Sturmian bounds for H₇⁶⁺ as a piece of the triangular lattice

Nuclei 1–7, each of charge 1, are fixed in the xy plane at (0,2), (2,2), (3,1), (3,3), (4,0), (4,2) and (4,4), with x in units of 0.6 and y in units of 0.6√3. An electron in ℝ³, at distances r₁, …, r₇ from them, has H = −½Δ − 1/r₁ − … − 1/r₇ in atomic units. We enclose its ground energy E.

Bounds are rounded outwards (lower ones down, upper ones up), and the ratios Mv/v up for E's lower bound and down for its upper one. Gaps and percentages of −E come from the printed bounds.

The point group C₂v makes the sites within {3,4} and {5,7} equivalent. The table gives the distances Rᵢⱼ, the potential of the other charges Zⱼ, and ⟨H⟩ (rounded up) in each nucleus's own 1s orbital. Distances, overlaps and matrices are shown rounded, but used unrounded.
site | to 1 | to 2 | to 3 | to 4 | to 5 | to 6 | to 7 | Σ Zⱼ/Rᵢⱼ | 1s energy
1 | 0 | 1.2 | 2.08 | 2.08 | 3.17 | 2.4 | 3.17 | 2.84 | −3.11
2 | 1.2 | 0 | 1.2 | 1.2 | 2.4 | 1.2 | 2.4 | 4.17 | −3.97
3 | 2.08 | 1.2 | 0 | 2.08 | 1.2 | 1.2 | 3.17 | 3.78 | −3.72
5 | 3.17 | 2.4 | 1.2 | 3.17 | 0 | 2.08 | 4.16 | 2.60 | −2.89
6 | 2.4 | 1.2 | 1.2 | 1.2 | 2.08 | 0 | 2.08 | 3.88 | −3.82
Site 2 gives E ≤ −3.97, and merging all 7 units of charge gives E ≥ −24.5.

In the inner product of −½Δ + k²/2, k/rᵢ = Σₙ Pᵢₙ/n, where Pᵢₙ projects on the n² Sturmians of shell n about site i (hydrogen orbitals, all with exponent k). So H ≥ −k²/2 exactly when K = Σ ZᵢPᵢₙ/n is at most k (Birman–Schwinger). Past shell N, replacing 1/n by 1/(N+1) raises K and gives a lower bound on E, while replacing it by 0 gives an upper bound. As Σₙ Pᵢₙ = 1, either leaves a finite matrix.

For N = 1, K ≤ 3.5 + ½Σ ZᵢPᵢ₁, and that sum's nonzero eigenvalues are those of Mᵢⱼ = S(Rᵢⱼ)Zⱼ, with the overlap S(R) = (1+kR)e^(−kR). For a positive v, the top one lies between the least and greatest (Mv)ᵢ/vᵢ (Collatz–Wielandt). At k = 4.1, S(1.2) = 0.043, S(2.08) = 0.0019, S(2.4) = 0.00058 and the rest are under 0.0005. Here are M, with its columns summed over equivalent sites, and a v:
M | 1 | 2 | 3,4 | 5,7 | 6 | v | Mv/v
1 | 1 | 0.043 | 0.004 | <0.001 | 0.001 | 1 | 1.048
2 | 0.043 | 1 | 0.086 | 0.001 | 0.043 | 1 | 1.174
3 | 0.002 | 0.043 | 1.002 | 0.043 | 0.043 | 1 | 1.134
5 | <0.001 | 0.001 | 0.043 | 1.000 | 0.002 | 1 | 1.046
6 | 0.001 | 0.043 | 0.086 | 0.004 | 1 | 1 | 1.135
So K ≤ 3.5 + 1.174/2 ≤ 4.1, and E ≥ −8.405.
For the upper bound, K ≥ Σ ZᵢPᵢ₁. At k = 1.95, S(1.2) = 0.322, S(2.08) = 0.088, S(2.4) = 0.053, S(3.17) = 0.015 and S(4.16) = 0.0027. Here are M, with its columns summed over equivalent sites, and a v:
M | 1 | 2 | 3,4 | 5,7 | 6 | v | Mv/v
1 | 1 | 0.322 | 0.176 | 0.029 | 0.053 | 3 | 2.043
2 | 0.322 | 1 | 0.643 | 0.105 | 0.322 | 6 | 2.000
3 | 0.088 | 0.322 | 1.088 | 0.336 | 0.322 | 5 | 1.982
5 | 0.015 | 0.053 | 0.336 | 1.003 | 0.088 | 2 | 2.243
6 | 0.053 | 0.322 | 0.643 | 0.176 | 1 | 5 | 2.131
So K reaches 1.982 ≥ 1.95, and E ≤ −1.90125.

More shells, with k tuned, give these bounds in interval arithmetic. Only functions invariant under C₂v are needed, as the ground state is positive.
N | functions | tail 7/(N+1) | lower | upper | gap/(−E) | time
1 | 5 | 7/2 | −8.26 | −1.99 | 135% | 30 ms
2 | 17 | 7/3 | −5.46 | −3.05 | 52% | 30 ms
3 | 41 | 7/4 | −4.86 | −3.82 | 22% | 30 ms
4 | 79 | 7/5 | −4.71 | −4.27 | 9.5% | 30 ms
6 | 214 | 1 | −4.646 | −4.585 | 1.3% | 80 ms
8 | 450 | 7/9 | −4.638 | −4.618 | 0.43% | 0.2 s
12 | 1337 | 7/13 | −4.6329 | −4.6271 | 0.13% | 1.8 s
13 | 1666 | 1/2 | −4.6325 | −4.6278 | 0.10% | 2.6 s
From N = 8 to 13 the gap falls like N^−3.0. The upper bound passes site 2's −3.97 by N = 4. An uncertified Ritz calculation in 337 Gaussians gives −4.6308.

A cut only misprices the weight beyond it. Here, uncertified, are the N = 13 trial state's weights ⟨Pᵢₙ⟩ in percent, the Gaussians' ⟨1/rᵢ⟩ = −∂E/∂Zᵢ, and the same derivative of the N = 2 lower bound.
site | n=1 | 2 | 3 | 4 | 5 | 6 | n>6 | ⟨1/rᵢ⟩ | at N=2
1 | 2.9 | 12.9 | 30.7 | 33.1 | 14.5 | 2.9 | 3.0 | 0.601 | 0.935
2 | 39.1 | 40.0 | 17.2 | 2.4 | 0.5 | 0.2 | 0.6 | 1.25 | 1.61
3 | 18.5 | 32.6 | 32.1 | 12.6 | 2.3 | 0.7 | 1.2 | 0.941 | 1.29
5 | 0.9 | 5.2 | 17.0 | 29.3 | 26.8 | 12.8 | 8.0 | 0.475 | 0.888
6 | 28.7 | 41.1 | 24.2 | 4.1 | 0.8 | 0.4 | 0.7 | 1.12 | 1.48
So ⟨−½Δ⟩ ≈ −4.631 + 0.601 + 1.25 + 2×0.941 + 2×0.475 + 1.12 ≈ 1.2. Cutting only some sites from 8 shells to 2 drops the lower bound from −4.638 to −5.068 for {5,7} (9.3% of −E), −4.765 for {1} (2.7%), −4.716 for {3,4} (1.7%), −4.654 for {6} (0.35%) and −4.648 for {2} (0.22%).

Changing the charge of {5,7}, at N = 8:
charge | E
0.25 | [−3.935, −3.923]
0.5 | [−4.167, −4.152]
0.75 | [−4.401, −4.384]
1 | [−4.638, −4.618]
1.25 | [−4.878, −4.855]
1.5 | [−5.124, −5.096]
E is concave in it, with slope −2⟨1/r₅⟩. So the chords from 1 to 0.25 and 1.5 prove 0.45 ≤ ⟨1/r₅⟩ ≤ 0.506.